A Delsarte–Yudin test of the axes through an eigenspace embedding of the block graph of a Steiner system S(2, 3, 27) as a ground state of exp(−4r²) on ℝP²⁵

N = 117 undirected axes in ℝ²⁶ act as classical particles. Two at an angle θ have the distance r = sin θ. The energy E sums exp(−4r²) over all 6786 pairs, and E₀ is its minimum. The candidate is the axes through the vertices of the block graph of a Steiner system S(2, 3, 27), which is distance-regular with intersection array {36, 20; 1, 9}, projected on the eigenspace 9 of its adjacency matrix and normalized.

Bounds are rounded outwards (lower ones down, upper ones up). Unlike other decimals, differences from a bound (also as percentages) use its printed value.

A vertex has 36, 80 others at graph distances 1, 2. The eigenvalue equation for the inner products t_i at distance i reads 36t₁ = 9, 1 + 15t₁ + 20t₂ = 9t₁, so they are 1/4, −1/8. Their squares sum to 9/2 over all vertices, which confirms the dimension 117/(9/2) = 26. For axes these inner products are squared.

With t = cos²θ, a pair has f(t) = exp(4t − 4). The zonal polynomials of ℝP²⁵ are P₁ = (26t − 1)/25, P₂ = (280t² − 56t + 1)/225, P₃ = (2176t³ − 960t² + 90t − 1)/1305, … Decimals are calculated from unrounded values, and then rounded.
t | partners n | f | P₁ | P₂ | P₃
1/64 | 80 | 0.0194969 | −19/800 | 11/12800 | 41/296960
1/16 | 36 | 0.02351775 | 1/40 | −1/160 | 1/928
So E/N = ½ Σ n f = 1.2032. The candidate's structure factors S_k = 1 + Σ n P_k are S₁ = 0, S₂ = 27/32, S₃ = 3897/3712, so it's a 1-design. Any configuration's S_k are sums of squares, and for h = Σ c_k P_k,
2E/N = 117c₀ − h(1) + Σ n (f − h) + Σ_(k≥1) c_k S_k.
A bound needs h ≤ f and c₁, c₂, … ≥ 0.

Interpolating f at its own 1/64, 1/64, 1/16, 1/16 gives Newton coefficients 0.0194969, 0.07798758, 0.1661983, 0.2286078, and h = 0.02188809 + 0.1086206 P₁ + 0.1973753 P₂ + 0.1371016 P₃. It proves E₀/N ≥ 1.0479, and misses the candidate by (c₂S₂ + c₃S₃)/2 ≈ 0.155.

With S₁ = 0 the 116 partners have the mean t = 7/232, so Jensen's inequality suggests a tangent nearby. At t = 1/30, f = 0.02092801 and f′ = 0.08371205, so the tangent is h = 0.02135731 + 0.08049236 P₁. The slack f − h = (t − 1/30)² f⁽²⁾(ξ)/2 is nonnegative, like every derivative of f. Hence E₀/N ≥ (117c₀ − h(1))/2 ≈ (117 × 0.02135731 − 0.1018497)/2, and
1.19847 ≤ E₀/N ≤ 1.20320.

These bounds differ by 0.00473, which is 7.0% of the 0.0675 saved over random positions. Of the slack, 43.5% comes from t = 1/64 and 56.5% from t = 1/16. The candidate is not a ground state: numerical descent reaches a verified E/N ≤ 1.20037, which is below the candidate's E/N by 0.00283, or 60% of the gap. So 1.19847 ≤ E₀/N ≤ 1.20037.